Exactly solvable pieces for the spin-1/2 Heisenberg model on the bilayer triakis triangular lattice, J = (1, 1, 1, 1)

Spins 1/2 sit on the infinite bilayer triakis triangular lattice. Its 2D cell has six sites (A1, A2, B1 to B4), and A1(1,0) is A1 shifted by (1,0) cells. Each cell's 21 bonds form four symmetry classes:
class 1, J₁ = 1: A1–A1(1,0), A1–A1(0,1), A1–A1(1,−1), A2–A2(1,0), A2–A2(0,1), A2–A2(1,−1) (in a layer, making separate nets)
class 2, J₂ = 1: A1–B1, A1–B1(0,−1), A1–B1(1,−1), A1–B3, A1–B3(−1,0), A1–B3(0,−1), A2–B2, A2–B2(0,−1), A2–B2(1,−1), A2–B4, A2–B4(−1,0), A2–B4(0,−1) (in a layer, making separate nets)
class 3, J₃ = 1: A1–A2 (rungs, making dimers)
class 4, J₄ = 1: B1–B2, B3–B4 (rungs, making dimers)
H = Σ J Sᵢ·Sⱼ counts each bond once, with ħ = 1. Bound the ground-state energy per site, e.

Decimal bounds are rounded outwards (lower ones down, upper ones up). Gaps and percentages come from the printed numbers.

Let cₖ be the mean of ⟨S·S⟩ over class k. The classes have 1, 2, 1/6 and 1/3 bonds per site, so e = c₁ + 2c₂ + (1/6)c₃ + (1/3)c₄. An operator inequality on a small piece, averaged over its symmetry copies, constrains c₁, c₂, c₃ and c₄ in any state. Minimizing e under such constraints gives a lower bound. A piece's sites are numbered as listed, and a sum of spins shares its letter with its quantum number.

Single bonds allow −3/4 ≤ c₁, c₂, c₃, c₄ ≤ 1/4, so e ≥ −21/8, with the optimum c = (−3/4, −3/4, −3/4, −3/4).

Stars.
(a) On the four-arm star {B1, A1, B2, A1(0,1), A1(−1,1)}, K = S₂+S₃+S₄+S₅ and T = S₁+K give S₁·K = (1/2)T(T+1) − (1/2)K(K+1) − 3/8, with minimum −3/2 at (K, T) = (2, 3/2) (next −1 at (1, 1/2), then 0 at (0, 1/2)). Its bonds 1–2, 1–4, 1–5 (class 2) and 1–3 (class 4) give 3c₂ + c₄ ≥ −3/2, which the last optimum's −3 violates.
(b) On the 13-arm star {A1, A2, B1, B3, A1(1,0), A1(−1,0), A1(0,1), A1(0,−1), B1(0,−1), B3(−1,0), B3(0,−1), A1(1,−1), A1(−1,1), B1(1,−1)}, K = S₂+…+S₁₄ and T = S₁+K give S₁·K = (1/2)T(T+1) − (1/2)K(K+1) − 3/8, with minimum −15/4 at (K, T) = (13/2, 6) (next −13/4 at (11/2, 5), then −11/4 at (9/2, 4)). Its six class-1, six class-2 and one class-3 bonds give 6c₁ + 6c₂ + c₃ ≥ −15/4, which the last optimum's −39/4 violates.
By (a) and (b), e = (1/3)(3c₂ + c₄) + (1/6)(6c₁ + 6c₂ + c₃) ≥ −1/2 − 5/8 = −9/8, now at c = (−1/3, −1/4, −1/4, −3/4).

Simplices gain nothing, as c = (−1/4, −1/4, −3/4, −3/4) has the same energy and satisfies the earlier ones and all 3 inequalities kept for these pieces, which aren't listed here.

Complete multipartite pieces gain nothing, as c = (−1/4, −1/4, −3/4, −3/4) still satisfies all 7 inequalities kept for these pieces, which aren't listed here.

Pieces with weighted inner bonds.
(c) On the tailed triangle {A1, A2, B1, A1(0,1)}, K = S₃+S₄, L = S₂+K and T = S₁+L give 2S₁·L + S₃·S₄ = T(T+1) − L(L+1) + (1/2)K(K+1) − 3/2, with minimum −9/4 at (K, L, T) = (0, 1/2, 0) and (1, 3/2, 1) (next −5/4 at (1, 1/2, 0)). Its bonds 1–4 (class 1), 1–3, 3–4 (class 2) and 1–2 (class 3), counted with their weights, give 2c₁ + 3c₂ + 2c₃ ≥ −9/4, which the last optimum's −11/4 violates.
(d) On the 5-site piece {B1, B2, A1, A1(0,1), A1(−1,1)}, K = S₃+S₄+S₅, L = S₂+K and T = S₁+L give 3S₁·L + S₃·S₄ + S₃·S₅ + S₄·S₅ = (3/2)T(T+1) − (3/2)L(L+1) + (1/2)K(K+1) − 9/4, with minimum −15/4 at (K, L, T) = (1/2, 1, 1/2) and (3/2, 2, 3/2) (next −9/4 at (3/2, 1, 1/2)). Its bonds 3–4, 3–5, 4–5 (class 1), 1–3, 1–4, 1–5 (class 2) and 1–2 (class 4), counted with their weights, give 3c₁ + 9c₂ + 3c₄ ≥ −15/4, which the last optimum's −21/4 violates.
(e) On the 5-site piece {A1, A1(1,0), B1(1,−1), B3, A1(0,1)}, K = S₄+S₅, L = S₃+K and T = S₁+S₂+L give 2(S₁·S₂ + S₁·L + S₂·L) + 3S₄·S₅ = T(T+1) − L(L+1) + (3/2)K(K+1) − 15/4, with minimum −15/4 at (K, L, T) = (0, 1/2, 1/2) and (1, 3/2, 1/2) (next −3/4). Its bonds 1–2, 1–5, 2–5 (class 1) and 1–3, 1–4, 2–3, 2–4, 4–5 (class 2), counted with their weights, give 6c₁ + 11c₂ ≥ −15/4, which the last optimum's −17/4 violates.
(f) On the 6-site piece {A1, A1(1,0), B3, A1(0,1), A1(1,−1), B1(1,−1)}, K = S₃+S₄, L = S₅+S₆, M = K+L and T = S₁+S₂+M give S₁·S₂ + S₁·M + S₂·M + S₅·S₆ + S₃·S₄ = (1/2)T(T+1) − (1/2)M(M+1) + (1/2)L(L+1) + (1/2)K(K+1) − 9/4, with minimum −9/4 at (K, L, M, T) = (0, 0, 0, 0), (0, 1, 1, 0) and (1, 1, 2, 1) (next −5/4), up to swapping like groups of sites. Its five class-1 and six class-2 bonds give 5c₁ + 6c₂ ≥ −9/4, which the last optimum's −11/4 violates.
By (c), (d), (e) and (f), e = (1/12)(2c₁ + 3c₂ + 2c₃) + (1/9)(3c₁ + 9c₂ + 3c₄) + (3/76)(6c₁ + 11c₂) + (1/19)(5c₁ + 6c₂) ≥ −3/16 − 5/12 − 45/304 − 9/76 = −397/456, now at c = (−9/76, −21/76, −45/76, −23/76).

Trial states give upper bounds.
Point the spins in a plane, with A1 at 0°, A2 at 180°, B1 at 120°, B2 at 300°, B3 at 120°, B4 at 300°, and turn them by 300° and 240° per cell along the two axes. Then c₁ = (1/6)cos 60° + (1/12)cos 120°, c₂ = (1/6)cos 120° + (1/12)cos 180°, c₃ = (1/4)cos 180° and c₄ = (1/4)cos 180°, so e ≤ −5/12 < −0.4166.
Put A2, B1 and B3 down and A1, B2 and B4 up in every cell. Then 0 of 6, 12 of 12, 1 of 1 and 2 of 2 bonds are antiparallel, so c = (1/4, −1/4, −1/4, −1/4) and e ≤ −3/8 = −0.375.
On each antiparallel bond, with i up and j down, now apply exp(−2iθ SˣᵢSʸⱼ), and write s = sin θ, u = cos θ. These gates commute, and a partner of spin S shortens a site's mean spin by u^(2S). Summing 2S over a site's partners gives m = 7 (A1, A2) and 4 (B1, B2, B3, B4). With g = uᵐ⁻¹, a gated bond's ⟨S·S⟩ is multiplied by gᵢgⱼ + s(gᵢ + gⱼ), and any other's by u^(2S) for each partner that its ends don't share:
  c₁ = (1/4)u¹⁰
  c₂ = −(1/4)u⁹ − (1/4)su³ − (1/4)su⁶
  c₃ = −(1/4)u¹² − (1/2)su⁶
  c₄ = −(1/4)u⁶ − (1/2)su³
At s = 0.28, c ≈ (0.16621, −0.28986, −0.26276, −0.31955) and e ≤ −0.5638.
Or isolate the square {A1, B2, A2, B1} and the bond {B3, B4}, repeated in every cell. Rotation-averaged ground states make all other bonds vanish. On {A1, B2, A2, B1}, K = S₁+S₂, L = S₃+S₄ and T = K+L give K·L = (1/2)T(T+1) − (1/2)L(L+1) − (1/2)K(K+1), with minimum −2 at (K, L, T) = (1, 1, 0). So e ≤ (−2 − 3/4)/6 = −11/24 < −0.4583.

Each row keeps the pieces above it, except in the last column. Gaps run from the exact fractions above to the −0.5638 of the gated state, relative to its magnitude.
pieces added | inequalities kept for these pieces (the strongest for each left side) | e ≥ | gap | e ≥ from these and single bonds
single bonds | 8 | −2.6250 | 366% | −2.6250
stars | 16 | −1.1250 | 99.5% | −1.1250
simplices | 3 | −1.1250 | 99.5% | −1.1250
complete multipartite pieces | 7 | −1.1250 | 99.5% | −1.5417
pieces with weighted inner bonds | 48 | −0.8707 | 54% | −0.8707
The last column also rests on:
  c₁ + 2c₂ ≥ −3/4, from equal weights on the triangle {A1, B1, A1(0,1)}
  2c₂ + c₃ + c₄ ≥ −2, from equal weights on the square {A1, B2, A2, B1} (opposite corners first)
  2c₁ + 4c₂ ≥ −5/2, from equal weights on the complete bipartite graph of 2 + 3 sites {A1, A1(1,0), B3, A1(0,1), B1(1,−1)}
  4c₁ + 4c₂ ≥ −3, from equal weights on the complete bipartite graph of 2 + 4 sites {A1, A1(1,0), B3, A1(0,1), A1(1,−1), B1(1,−1)}
  for simplices, e = (1/6)c₃ + (1/3)c₄ + (c₁ + 2c₂) ≥ −1/8 − 1/4 − 3/4 = −9/8
  for complete multipartite pieces, e = (1/6)c₄ + (1/6)(2c₂ + c₃ + c₄) + (1/3)(2c₁ + 4c₂) + (1/12)(4c₁ + 4c₂) ≥ −1/8 − 1/3 − 5/6 − 1/4 = −37/24
Of the inequalities kept in all rows together, 64 aren't printed above, as no bound in the table needs them.

So −0.8707 ≤ e ≤ −0.5638. The gated state leaves slack 1.1873 in (c), 0.6812 in (d), 1.5588 in (e) and 1.3419 in (f). Multiplied by 1/12, 1/9, 3/76 and 1/19, that is 32%, 25%, 20% and 23% of the gap of 0.3069. With e ≤ −0.5638, single bonds and the lettered inequalities force c₂ ≥ −0.478.